Two qubits, and one mode with transverse coupling

With Pauli matrices X, Y, Z and an untruncated oscillator a, in units of a's quantum,
H = Z₁ + Z₂ + a†a + (X₁ + X₂)(a + a†).
Bound the ground energy E from below, by sums of squares and by constraints on the ground state's moments.

Bounds are rounded outwards (lower ones down, upper ones up). Gaps and percentages come from the printed numbers, unless stated otherwise.

H is real and commutes with Z₁Z₂(−1)^(a†a) and the relabelling (2 → 1, 1 → 2). A Ritz state with up to 20 quanta gives E ≤ −4.26782, which is S ≈ 2.27 below the uncoupled level at −2.000. Dropping the square A†A with A = X₁ + X₂ + a leaves −2 + Z₁ + Z₂ − 2X₁X₂, so E ≥ −4.8285, a gap of 0.25 S.

Any other squares A†A may be dropped too, if what remains acts on the qubits alone. Letting A combine a, a† and qubit operators of the same symmetry gives −4.3651, closing 83% of that gap. Further terms in A, the best pair first, with the runners-up in brackets:
X₁X₂a and X₁X₂a†: −4.2832, 97% closed (in their place, the pair with Z₁Z₂a would reach about −4.3198 and that with Y₁Y₂a −4.3231).

Pruned and rounded, such a certificate is H = R + Σ Qᵢⱼvᵢ†vⱼ, with Q positive semidefinite and given by its lower triangle:
v = (X₁ + X₂, i(Y₁ + Y₂), a, a†, X₁X₂a, X₁X₂a†),
Q = [1; −0.268, 0.072; 0.5, −0.134, 0.25; 0.5, −0.134, 0.25, 0.25; 0.5, −0.134, 0.25, 0.25, 0.25; −0.5, 0.134, −0.25, −0.25, −0.25, 0.25].
Expanding reproduces H's terms with oscillators, here up to adjoints and relabelling:
X₁a: 0.5 + 0.5 + 0.5 − 0.5 = 1
a†a: 0.25 + 0.25 + 0.25 + 0.25 = 1
iY₁a: 0.134 − 0.134 = 0
X₁Z₂a: 0.134 − 0.134 = 0
a²: 0.25 − 0.25 = 0
X₁X₂a²: −0.25 + 0.25 = 0
X₁X₂a†a: 2·0.25 − 2·0.25 = 0
What remains is R = −2.644 + 0.464(Z₁ + Z₂) − 1.5X₁X₂ − 0.144Y₁Y₂, whose lowest eigenvalue gives E ≥ −4.288. This short version closes 96% of the first gap.

Allowing every A that is linear in the oscillator is the same as minimizing ⟨H⟩ over moments of degree 2 with all ⟨A†A⟩ ≥ 0, and gives −4.2824. An eigenstate also has ⟨[H, O]⟩ = 0, which that optimum violates. Of the most violated cases, these four gain most, with shares from unrounded bounds:
[H, X₁Z₂a] = −Z₂ − iX₁Y₂ − X₁Z₂a + 2iY₁Z₂a − 2i(X₁Y₂a² + X₁Y₂a†a) has the mean −0.39. Imposed alone, it closes 36% of what is left.
[H, X₁X₂a²] = −2(X₁a + X₂a) − 2X₁X₂a² + 2i(X₁Y₂a² + Y₁X₂a²) has the mean 0.47. Imposed alone, it closes 14% of what is left.
[H, iY₁a] = −Z₁ − iY₁X₂ + 2X₁a − iY₁a − 2(Z₁a² + Z₁a†a) has the mean 0.39. Imposed alone, it closes 8.6% of what is left.
[H, X₁a] = −1 − X₁X₂ − X₁a + 2iY₁a has the mean −0.0061. Imposed alone, it closes under 1% of what is left.
A ground state has ⟨O†[H, O]⟩ ≥ 0 as well, since O cannot lower its energy. One case limits the fourth moment:
O = a²: ⟨2(X₁a†²a + X₂a†²a) + 2a†²a²⟩ ≤ 0.

In the table O runs over the products whose commutator fits the degree, and ⟨Oᵢ†[H, Oⱼ]⟩ is a positive matrix.
constraints | moments | lower bound | gap/S | time
degree 2: squares | 19 | −4.2824 | 0.0064 | 10 ms
and [H, O] | 19 | −4.2712 | 0.0015 | 10 ms
and O†[H, O] | 19 | −4.2706 | 0.0012 | 20 ms
degree 4: squares alone | 44 | −4.2824 | 0.0064 | 20 ms
and O†[H, O] for O = a² | 44 | −4.2741 | 0.0028 | 20 ms
and [H, O] | 44 | −4.2691 | 5.6e-4 | 20 ms
and O†[H, O] | 44 | −4.26799* | 7.5e-5 | 70 ms
*Proved, but the solver was too inaccurate to tell whether these constraints give more.
Squares of degree 4 alone gain nothing, as their quartic terms cannot cancel. The solver's residuals are bounded with the ground state's ‖aᵏψ‖ ≤ 2ᵏ, which follows from taking those powers for O. Maximizing ⟨H⟩ under the last row's constraints gives E ≤ −4.26689 with no trial state.

With ⟨H⟩ held below the Ritz bound, the sixth row encloses these moments of the equal mixture of ground states:
moment | first row's optimum (uncertified) | proved
⟨Z₁⟩ | −0.282 | [−0.277, −0.267]
⟨X₁a⟩ | −1.842 | [−1.86, −1.83]
⟨a²⟩ | 3.684 | [3.66, 3.72]
⟨a†a⟩ | 3.650 | [3.61, 3.70]